Closed-walk bounds for the Γ-matrix Kitaev model on the rectangular lattice, K = (1, 2)

Spins 3/2, each with five anticommuting Hermitian matrices Γ that square to 1, sit on the infinite rectangular lattice (a square lattice of coupled chains). Its 2D cell has one site (A), and A(1,0) is A shifted by (1,0) cells. Each cell's two bonds form two symmetry classes:
class 1, K₁ = 1: A–A(1,0) (making chains)
class 2, K₂ = 2: A–A(0,1) (making chains)
A site uses a different Γ for each of its bonds in H = Σ K ΓᵢΓⱼ. Bound the ground-state energy per site, e, without assuming a flux sector.

Bounds are rounded outwards (lower ones down, upper ones up). Gaps come from the printed bounds.

Kitaev's mapping turns H into free Majorana fermions with conserved bond signs uᵢⱼ = −uⱼᵢ = ±1. For the best signs, e = −⟨|ε|⟩/2, averaged over the eigenvalues ε of Mᵢⱼ = iKuᵢⱼ. Row sums show |ε| ≤ 6. The moments μₙ = ⟨εⁿ⟩ count closed walks, and odd loops cancel against their reverses. Let w₁, w₂, w₃ be the mean product of iu around these loops, from −1 (π flux) to 1:
w₁: A–A(1,0)–A(1,1)–A(0,1), one square a cell
w₂: A–A(1,0)–A(1,1)–A(1,2)–A(0,2)–A(0,1), one hexagon a cell
w₃: A–A(1,0)–A(2,0)–A(2,1)–A(1,1)–A(0,1), one hexagon a cell
With ΣK² = 10 at A,
  μ₂ = 10
  μ₄ = 166 + 32w₁
  μ₆ = 3220 + 1440w₁ + 192w₂ + 48w₃
  μ₈ = 67782 + 48960w₁ + 11008w₂ + 3328w₃ + 3392v
where −1 ≤ v ≤ 1 averages the nine further loops a cell that 8 steps can trace.

Cauchy–Schwarz gives e ≥ −√μ₂/2 ≥ −1.5812. An even polynomial that touches t = |ε| from above at 2 and 4 uses more:
  2816 + 1200t² − 48t⁴ + t⁶ − 3456t = (t − 2)²(t − 4)²(44 + 12t + t²) ≥ 0.
Averaging gives 3456⟨|ε|⟩ ≤ 10068 − 96w₁ + 192w₂ + 48w₃, which is at most 10404, at w₁ = −1, w₂ = 1 and w₃ = 1. So e ≥ −289/192 > −1.5053.

For a trial sector, take u = 1 along each bond as listed, but −1 on A(0,1)–A(0,2), repeated by (1,1) and (1,−1). Then w₁ = −1, w₂ = 1 and w₃ = 1, and this sector has μ₄ = 134 and μ₆ = 2020. Hölder's inequality gives e ≤ −√(μ₂³/μ₄)/2 ≤ −1.3658, and polynomials under |ε| of degree 8, 12 and 60 give −1.4584, −1.4786 and −1.4911. An uncertified band sum is −1.4913.

Any even polynomial above |ε| on [0, 6] bounds e from below once every loop is given its worst flux. A linear program picks one of each degree, and Sturm's theorem checks it. The last two columns describe the uncertified optimum, and like the gap they use the loop relations.
degree | loop types | e ≥ | with loop relations | relative gap to −1.4911 | touches at t | w₁, w₂, w₃
2 | 0 | −1.5812 | −1.5812 | 6.0% | 3.2 | –
4 | 1 | −1.5473 | −1.5473 | 3.8% | 2.9, 6.0 | −1
6 | 3 | −1.5052 | −1.5052 | 0.95% | 2.0, 4.0 | −1, 1, 1
8 | 8 | −1.5052 | −1.5024 | 0.76% | 1.9, 3.9, 6.0 | −1, 1, 1
10 | 26 | −1.5052 | −1.4968 | 0.38% | 1.7, 3.4, 4.3 | −0.99, 1, 1
12 | 95 | −1.5052 | −1.4957 | 0.31% | 1.5, 3.1, 4.2, 6.0 | −1, 1, 1
The 9766 loop relations at degree 12 are among the linear inequalities that follow when two loops' signs fix that of a third.

The best lower bound is the table's entry for degree 12 with loop relations, from a separate polynomial that isn't printed. So −1.4957 ≤ e ≤ −1.4911. At degree 12 with the loop relations, w₁ ≥ −0.9 would force e ≥ −1.4909, so over 95% of those squares have π flux; and w₂ ≤ 0.88 would force e ≥ −1.4909, so over 94% of those hexagons have zero flux; and w₃ ≤ 0.8 would force e ≥ −1.4908, so over 90% of those hexagons have zero flux.